Building a superpotential for a hollow Gaussian well, one function at a time

In the continuum in three dimensions, H = −∇² + V(r) (ħ = 1, mass ½), with V(r) = −60r²e^(−r²). Bound the lowest level E with ℓ = 0 and with ℓ = 1 by factorizing H. Errors are relative to the binding energy.

Bounds are rounded outwards (lower ones down, upper ones up). Errors come from the printed numbers, unless stated otherwise.

For ℓ = 0 and any φ(r), let A = d/dr − 1/r + φ. On reduced radial functions H = A†A + L, where L = V + φ′ + 2φ/r − φ², so E ≥ inf L (Barta), as A†A ≥ 0. If the solution of Au = 0 has a finite norm and energy, it gives the upper bound ⟨L⟩. Maximizing inf L is a convex problem. Of 27 candidate terms, each step adds the one that does best and can be rounded and proved in interval arithmetic, with near ties going to the shorter formula. A few of the others, picked by rank, are compared with it, using unrounded and uncertified optima. The tables give each step's bounds, L at a few radii, and the time to round and prove the lower bound. Errors are measured from the middle of the node count's interval.

1. Alone, r/(25 + r²) leaves an error of 25%. Using r e^(−0.04r²) instead would make it about the same, and using r e^(−0.2r) instead would make it about the same. With φ = 35r/(25 + r²), L = 105/(25 + r²) − 1295r²/(25 + r²)² − 60r²e^(−r²) ≥ −20.1, tightest at r ≈ 1.0. Here u = r (25 + r²)^(−35/2).
2. Adding r e^(−2r) removes 37% of the error. That gain would be 83% as large with r/(0.25 + r²), under 1% with 1/√r and under 1% with a constant. With φ = 45r/(25 + r²) − 7r e^(−2r), L = 135/(25 + r²) − 2115r²/(25 + r²)² − 21e^(−2r) + 14r e^(−2r) + 630r²e^(−2r)/(25 + r²) − 49r²e^(−4r) − 60r²e^(−r²) ≥ −18.6, tightest at r ≈ 1.0 and 5.3. Here u = r (25 + r²)^(−45/2) exp(−1.75e^(−2r) − 3.5r e^(−2r)).
3. Adding e^(−0.2r) removes 89% of the error. That gain would be 98% as large with 1/(5 + r), 22% with 1/√r and under 1% with 1/r. With φ = −8r/(25 + r²) − 49.3r e^(−2r) + 9.63e^(−0.2r), L = 19.26e^(−0.2r)/r − 1.926e^(−0.2r) − 92.7369e^(−0.4r) − 24/(25 + r²) + 154.08r e^(−0.2r)/(25 + r²) − 48r²/(25 + r²)² − 147.9e^(−2r) + 98.6r e^(−2r) + 949.518r e^(−2.2r) − 788.8r²e^(−2r)/(25 + r²) − 2430.49r²e^(−4r) − 60r²e^(−r²) ≥ −16.33, tightest at r ≈ 1.2 and 2.5.

A validated node count gives −16.047 < E < −16.046.
step | lower | error | upper | error | L(0.3) | L(0.74) | L(1) | L(1.4) | L(2) | time
1 | −20.1 | 25% | −14.5 | 9.6% | −0.9 | −16.0 | −19.9 | −16.2 | −6.9 | 20 ms
2 | −18.6 | 16% | −15.53 | 3.2% | −9.2 | −16.2 | −18.6 | −14.9 | −8.1 | 70 ms
3 | −16.33 | 1.8% | u ∉ L² | – | −12.91 | −16.25 | −16.27 | −16.18 | −15.87 | 0.1 s

Refitting without one term multiplies the final unrounded error by 1.3 (r/(25 + r²)), 15 (r e^(−2r)) and 9.2 (e^(−0.2r)).

For ℓ = 1, L = V + φ′ + 4φ/r − φ².

1. Alone, r e^(−0.04r²) leaves an error of 21%. Using r/(25 + r²) instead would make it about the same, and using r e^(−0.2r) instead would make it 1.1 times as large. With φ = 2r e^(−0.04r²), L = 10e^(−0.04r²) − 0.16r²e^(−0.04r²) − 4r²e^(−0.08r²) − 60r²e^(−r²) ≥ −16.7, tightest at r ≈ 1.1.
2. Adding r e^(−2r) removes 21% of the error. That gain would be 85% as large with r/(0.25 + r²). With φ = 2.1r e^(−0.04r²) − 5r e^(−2r), L = 10.5e^(−0.04r²) − 0.168r²e^(−0.04r²) − 4.41r²e^(−0.08r²) − 25e^(−2r) + 10r e^(−2r) + 21r²e^(−r(2 + 0.04r)) − 25r²e^(−4r) − 60r²e^(−r²) ≥ −16.1, tightest at r ≈ 1.0.
3. Adding e^(−0.2r) removes 92% of the error. That gain would be 99% as large with 1/(5 + r). With φ = −0.7r e^(−0.04r²) − 51.3r e^(−2r) + 11.074e^(−0.2r), φ′ = (0.056r² − 0.7)e^(−0.04r²) + 51.3(2r − 1)e^(−2r) − 2.2148e^(−0.2r) and L ≥ −13.96, tightest at r ≈ 0.71, 1.3 and 2.4.

A validated node count gives −13.785 < E < −13.784.
step | lower | error | upper | error | L(0.4) | L(0.83) | L(1.1) | L(1.4) | L(2) | time
1 | −16.7 | 21% | u ∉ L² | – | 1.1 | −13.7 | −16.7 | −14.3 | −8.0 | 20 ms
2 | −16.1 | 17% | u ∉ L² | – | −7.2 | −14.7 | −15.9 | −13.1 | −7.6 | 0.1 s
3 | −13.96 | 1.3% | u ∉ L² | – | −8.80 | −13.89 | −13.91 | −13.91 | −13.70 | 0.1 s

At step 3 the dual optimum (uncertified), the lowest-energy distribution that these terms can't rule out, puts probabilities 0.294, 0.673 and 0.033 at r ≈ 0.723, 1.24 and 2.47. Its ⟨r⟩ ≈ 1.13 and ⟨V⟩ ≈ −18.8 compare with the true 1.13 and −18.8.